Weighted clusters for the transverse-field Ising antiferromagnet on the triangular kagome lattice with centred dodecagons, J = (1, 1, 1, 1), h = 2

Spins 1/2 with Pauli matrices X, Y, Z sit on the infinite triangular kagome lattice with centred dodecagons. Its 2D cell has ten sites (A, B1 to B3, C1 to C6), and C4(−1,1) is C4 shifted by (−1,1) cells. Each cell's 30 bonds form four symmetry classes:
class 1, J₁ = 1: B1–C1, B1–C2, B1–C3, B1–C4, B2–C1, B2–C4(−1,1), B2–C5, B2–C6(−1,1), B3–C2(0,−1), B3–C3, B3–C5(0,−1), B3–C6 (making a connected net)
class 2, J₂ = 1: C1–C2, C1–C5, C2–C5, C3–C4, C3–C6, C4–C6 (making triangles)
class 3, J₃ = 1: A–B1, A–B1(−1,0), A–B2, A–B2(0,−1), A–B3, A–B3(−1,1) (spokes, making a connected net)
class 4, J₄ = 1: A–C1, A–C2(−1,0), A–C3, A–C4(−1,0), A–C5(0,−1), A–C6(−1,1) (spokes, making six-arm stars)
H = Σ J ZᵢZⱼ − h Σ Xᵢ counts each bond once, with h = 2. Bound the ground-state energy per site, e.

Bounds are rounded outwards (lower ones down, upper ones up). Unless stated otherwise, gaps and percentages come from the printed numbers.

Let z₁, z₂, z₃, z₄ be the means of ⟨ZZ⟩ over each class and x(A), x(B), x(C) those of ⟨X⟩ over each letter's sites. Then e = 1.2 z₁ + 0.6 z₂ + 0.6 z₃ + 0.6 z₄ − 0.2 x(A) − 0.6 x(B) − 1.2 x(C). A site's X term anticommutes with its half of its bonds, of norm 6 at an A site, 3 at a B site and 2.5 at a C site. Their squares add, so e ≥ −(1/10)√(2² + 6²) − (3/10)√(2² + 3²) − (3/5)√(2² + 2.5²) ≥ −3.6351.

Any state bounds e from above. These repeat a unit along the given cell vectors, perhaps with commuting or disjoint gates on top, so that interval arithmetic can evaluate them on the infinite lattice.
optimized unit | repeated by | e ≤
ten unentangled spins | (1,0) (0,1) | −2.1169
ten spins with 30 commuting gates exp(−iθSᶻSᶻ), one a bond, in local axes | (1,0) (0,1) | −2.2388
one 16-site and one 4-site cluster | (1,0) (1,−2) | −2.2144
one 16-site and one 4-site cluster joined by four 4-site gates | (1,0) (1,−2) | −2.2423

For Anderson's cluster bound, spread one cell's total couplings, 12 for z₁, 6 for z₂, 6 for z₃, 6 for z₄, −2 for x(A), −6 for x(B) and −12 for x(C), over the matching terms in a cluster, to make an operator W. Averaged over its symmetry copies, ⟨W⟩ = 10e in the ground state, so e ≥ λ/10 for its lowest eigenvalue λ. The weights can be tuned, and other terms added with weights that cancel over equivalent places, since neither changes that average. These are five of 38 clusters tried with tuned weights, each the best trade-off of bound and simplicity in its size range, except IV, picked as a weaker contrast:
I, C1 with its five neighbours: C1, A, B1, B2, C2, C5
II, C1 with four of its five neighbours and three further sites: C1, C2, C5, B3(0,1), B1, B2, A(1,0), A(0,1)
III, C1 with its five neighbours and five further sites: C1, A, C2, C5, B3(0,1), B1, B2, A(1,0), A(0,1), C3(0,1), C6(0,1)
IV, B1 with its six neighbours and four further sites: B1, A, A(1,0), C1, C2, C3, C4, B2, B3, B3(0,1), B2(1,−1)
V, B1 with its six neighbours and six further sites: B1, A, A(1,0), C1, C2, C3, C4, C5, C6, B2, B3, B3(0,1), B2(1,−1)

The table has certified lower bounds on e, with the number of free weights in brackets. The gap is from a row's best bound to the best trial state's energy, relative to that energy's magnitude, 2.2423.
cluster | sites | bonds by class | equal weights | tuned weights | added pair terms | added three-site terms | gap | seconds
I | 6 | 4+3+2+1 | −2.4993 | −2.3848 (3) | −2.3744 (7) | −2.3727 (18) | 5.8% | 0.2
II | 8 | 6+3+4+2 | −2.4005 | −2.3506 (6) | −2.3432 (23) | −2.3429 (115) | 4.5% | 1
III | 11 | 8+4+6+5 | −2.3592 | −2.3198 (13) | −2.3122 (52) | not run | 3.1% | 5
IV | 11 | 8+2+6+4 | −2.4401 | −2.3915 (3) | −2.3853 (10) | −2.3840 (37) | 6.3% | 3
V | 13 | 12+6+6+4 | −2.3789 | −2.3127 (6) | −2.3070 (23) | not run | 2.9% | 10
On V, tuned weights close 48% of the gap from −2.3789 and added pair terms 4.2%. The 8 sites of II beat the 11 of IV by 0.0411.

Number the sites of V from 1 to 13. Each row's terms share its weight evenly.
for | terms | equal weight | mean in a ground state of that W | tuned weight
z₁ | 1–4, 1–5, 1–6, 1–7 | 4 | −0.131 | 8.4
z₁ | 4–10, 5–12, 6–11, 7–13 | 4 | −0.018 | 3
z₁ | 8–10, 8–12, 9–11, 9–13 | 4 | −0.336 | 0.6
z₂ | 4–5, 6–7 | 2 | −0.162 | 2.9
z₂ | 4–8, 5–8, 6–9, 7–9 | 4 | −0.172 | 3.1
z₃ | 1–2, 1–3 | 2 | −0.178 | 4.5
z₃ | 2–10, 2–11, 3–12, 3–13 | 4 | −0.364 | 1.5
z₄ | 2–4, 2–6, 3–5, 3–7 | 6 | −0.326 | 6
x(A) | 2, 3 | −2 | 0.715 | −2
x(B) | 1 | −1.2 | 0.881 | −5.6
x(B) | 10, 11, 12, 13 | −4.8 | 0.864 | −0.4
x(C) | 4, 5, 6, 7 | −8 | 0.878 | −11.8
x(C) | 8, 9 | −4 | 0.854 | −0.2
Equal weights let z₁ be −0.336 on 8–10 but −0.018 on the equivalent 4–10. Tuning gives these two terms the weights 0.15 and 0.75, and both means become −0.155 in a mixture of the tuned W's lowest states. With these rounded weights, interval Cholesky factorization proves W ≥ −23.1362, so e ≥ −2.3137. The table's −2.3127 comes from a separate certificate, with the weights tuned to seven decimals.

That optimum still tells apart operators that the lattice makes equivalent. Added terms equalize the sets (a) and (b) in turn, each the best of up to four tried, using two of the 17 further free weights.
set | added terms | mean just before its turn | weight
(a) | Y₁Y₂, Y₁Y₃ | 0.204 | 0.65
(a) | Y₂Y₁₀, Y₂Y₁₁, Y₃Y₁₂, Y₃Y₁₃ | 0.135 | −0.65
(b) | Y₂Y₅, Y₂Y₇, Y₃Y₄, Y₃Y₆ | −0.082 | −0.26
(b) | Y₂Y₈, Y₂Y₉, Y₃Y₈, Y₃Y₉ | −0.022 | 0.26
The 13 earlier weights are now 8.78, 2.64, 0.58, 2.85, 3.15, 5.13, 0.87, 6, −2, −5.91, −0.09, −11.79, −0.21. With this rounding, W ≥ −23.0857, so e ≥ −2.3086, a gain of 0.0051. With unrounded weights, the two steps bring 80% and 20% of the gain. The table's −2.3070 comes from a separate certificate, with all 23 free weights tuned to seven decimals.

The best lower bound is the table's entry for V with added pair terms, whose certificate isn't printed. So −2.3070 ≤ e ≤ −2.2423, which is 0.1254 to 0.1901 below the unentangled state's −2.1169.
uncertified mean | optimum of cluster V | best trial state | difference × coefficient in e
z₁ | −0.1557 | −0.1510 | 0.0056
z₂ | −0.1645 | −0.1455 | 0.0114
z₃ | −0.2215 | −0.3464 | −0.0749
z₄ | −0.2088 | −0.0273 | 0.1089
x(A) | 0.8209 | 0.7029 | 0.0236
x(B) | 0.8727 | 0.8144 | 0.0350
x(C) | 0.8961 | 0.9337 | −0.0451
The last column adds up to 0.0645, which differs from cluster V's gap of 0.0647 owing to rounding.

Retuning cluster III, without added terms, at other values of h gives these bounds, beside some of its uncertified means:
h | e ≥ | x(A) | x(B) | x(C)
0.5 | −1.1841 | 0.54 | 0.61 | 0.50
1 | −1.5056 | 0.66 | 0.69 | 0.75
1.5 | −1.8936 | 0.76 | 0.79 | 0.84
2.5 | −2.7690 | 0.88 | 0.90 | 0.93
3 | −3.2323 | 0.92 | 0.93 | 0.95
4 | −4.1829 | 0.95 | 0.96 | 0.97
Used as a trial state at another h, the original ground state has energy e + (−0.1 x(A) − 0.3 x(B) − 0.6 x(C))(h − 2), which can't be below that row's bound. Since e ≤ −2.2423, h = 4 gives 0.1 x(A) + 0.3 x(B) + 0.6 x(C) ≤ (−4.1829 + 2.2423)/(−2) ≤ 0.971 and h = 1 gives 0.1 x(A) + 0.3 x(B) + 0.6 x(C) ≥ (−1.5056 + 2.2423)/1 ≥ 0.736.